Counting the bound states of a wine-bottle well

In the continuum in three dimensions, H = −∇² + V(r) (ħ = 1, mass ½), with V(r) = −12(1 + 2r²)e^(−r²). For E = 0, −5 and −8, limit the number N(ℓ) of levels below E with angular momentum ℓ, and the total Σ(2ℓ + 1)N(ℓ).

Limits and their constants are rounded outwards to the digits shown (lower ones down, upper ones up), before being turned into whole counts. The tables' limits and the percentages come from the printed numbers.

In t = ln r, N(ℓ) counts the levels of −d²/dt² − q below −λ², where λ = ℓ + ½ and q = r²(E − V). At E = 0, q = (12r² + 24r⁴)e^(−r²), which peaks at r ≈ 1.3. As q ≤ 16.43 ≤ 4.5², only ℓ ≤ 3 can count (Hardy). Each nodal interval needs its own share of ∫q₊^p dt, where q₊ = max(q, 0) (Bargmann for p = 1, otherwise Glaser–Martin–Grosse–Thirring):
∫q₊ dt = 18, times 1/2, gives N ≤ 9.000/λ
∫q₊² dt = 198, times 3/16, gives N ≤ 37.13/λ³
∫q₊⁴ dt = 73629/2 ≈ 36815, times 945/8192, gives N ≤ 4247/λ⁷
Solvable wells in t, with y ∝ r^b, give both limits. Morse's c + A(2y − y²) has ⌈(√A − √(λ² − c))/|b| − ½⌉ levels. Pöschl and Teller's c + Ay/(1 + y)² has ⌈(√(A + b²/4) − 2√(λ² − c))/b − ½⌉ levels. A negative count means none. Interval arithmetic proves:
(a) Aimed at ℓ = 2, y = (r/1.4)^(3/2) allows q ≥ −4.65 + 20(2y − y²), so N ≥ ⌈2.481 − 2√(λ² + 4.65)/3⌉.
(b) Aimed at ℓ = 0, y = (r/1.5)² allows q ≥ −0.01 + 14(2y − y²), so N ≥ ⌈1.370 − √(λ² + 0.01)/2⌉.
(c) Aimed at ℓ = 2, y = (r/1.3)⁴ allows q ≤ 3.15 + 56y/(1 + y)², so N ≤ ⌈1.437 − √(λ² − 3.15)/2⌉ for λ² > 3.15.
(d) Aimed at ℓ = 0, y = (r/1.2)³ allows q ≤ 0.17 + 72y/(1 + y)², so N ≤ ⌈2.373 − 2√(λ² − 0.17)/3⌉.
The table has the three integral limits that depend on λ, which are to be rounded down, and the lettered ones, which are to be rounded up. Then come the range that all the limits prove, and the true N from a validated node count.
ℓ | p=1 | p=2 | p=4 | (a) | (b) | (c) | (d) | proved | N
0 | 18.0 | 298 | 544000 | 1.005 | 1.11 | none | 2.19 | 2–3 | 2
1 | 6.00 | 11.1 | 249 | 0.72 | 0.61 | none | 1.42 | 1–2 | 1
2 | 3.60 | 2.38 | 6.96 | 0.27 | 0.11 | 0.56 | 0.73 | 1 | 1
3 | 2.58 | 0.87 | 0.67 | −0.26 | −0.39 | −0.07 | 0.06 | 0 | 0
The total, 10, is bracketed by 2 + 3 + 5 = 10 and 3 + 6 + 5 = 14. For ℓ ≤ 3, Bargmann alone allows 65, and all the integrals 46. Numerically, as λ rises from ½, N drops at λ ≈ 1.443 and 3.236. These have Σλ ≈ 4.679 and Σλ³ ≈ 36.891, which are 52% and 99% of their Lieb–Thirring limits, 9.000 and 37.13.

At E = −5, q = (12r² + 24r⁴)e^(−r²) − 5r², which peaks at r ≈ 1.1 and vanishes at 1.66. As q ≤ 8.81 ≤ 3.5², only ℓ ≤ 2 can count. The integrals are about 7.8647, 46.574 and 2503.9, so N ≤ 3.933/λ, 8.733/λ³ and 288.9/λ⁷.
(a) Aimed at ℓ = 0, y = (r/1.1)^(5/2) allows q ≥ 8.5(2y − y²), so N ≥ ⌈0.666 − 2λ/5⌉.
(b) Aimed at ℓ = 2, y = (r/1.1)⁴ allows q ≤ 1.05 + 31.6y/(1 + y)², so N ≤ ⌈0.992 − √(λ² − 1.05)/2⌉ for λ² > 1.05.
(c) Aimed at ℓ = 0, y = (r/0.93)⁴ allows q ≤ 0.24 + 48y/(1 + y)², so N ≤ ⌈1.303 − √(λ² − 0.24)/2⌉.
ℓ | p=1 | p=2 | p=4 | (a) | (b) | (c) | proved | N
0 | 7.87 | 69.9 | 37000 | 0.46 | none | 1.26 | 1–2 | 1
1 | 2.63 | 2.59 | 16.91 | 0.06 | 0.45 | 0.60 | 1 | 1
2 | 1.58 | 0.56 | 0.48 | −0.34 | −0.14 | 0.08 | 0 | 0
The total, 4, is bracketed by 1 + 3 = 4 and 2 + 3 = 5.

At E = −8, q = (12r² + 24r⁴)e^(−r²) − 8r², which peaks at r ≈ 1.0 and vanishes at 1.42. As q ≤ 5.27 ≤ 2.5², only ℓ ≤ 1 can count. The integrals are about 4.3167, 15.214 and 292.23, so N ≤ 2.159/λ, 2.853/λ³ and 33.72/λ⁷.
(a) Aimed at ℓ = 0, y = r^(5/2) allows q ≥ −0.03 + 4.7(2y − y²), so N ≥ ⌈0.367 − 2√(λ² + 0.03)/5⌉.
(b) Aimed at ℓ = 1, y = r⁴ allows q ≤ 0.43 + 19.6y/(1 + y)², so N ≤ ⌈0.715 − √(λ² − 0.43)/2⌉ for λ² > 0.43.
(c) Aimed at ℓ = 0, y = (r/0.9)⁴ allows q ≤ 0.17 + 23.6y/(1 + y)², so N ≤ ⌈0.814 − √(λ² − 0.17)/2⌉.
ℓ | p=1 | p=2 | p=4 | (a) | (b) | (c) | proved | N
0 | 4.32 | 22.9 | 4320 | 0.15 | none | 0.68 | 1 | 1
1 | 1.44 | 0.85 | 1.98 | −0.24 | 0.05 | 0.10 | 0 | 0
The total is exactly 1.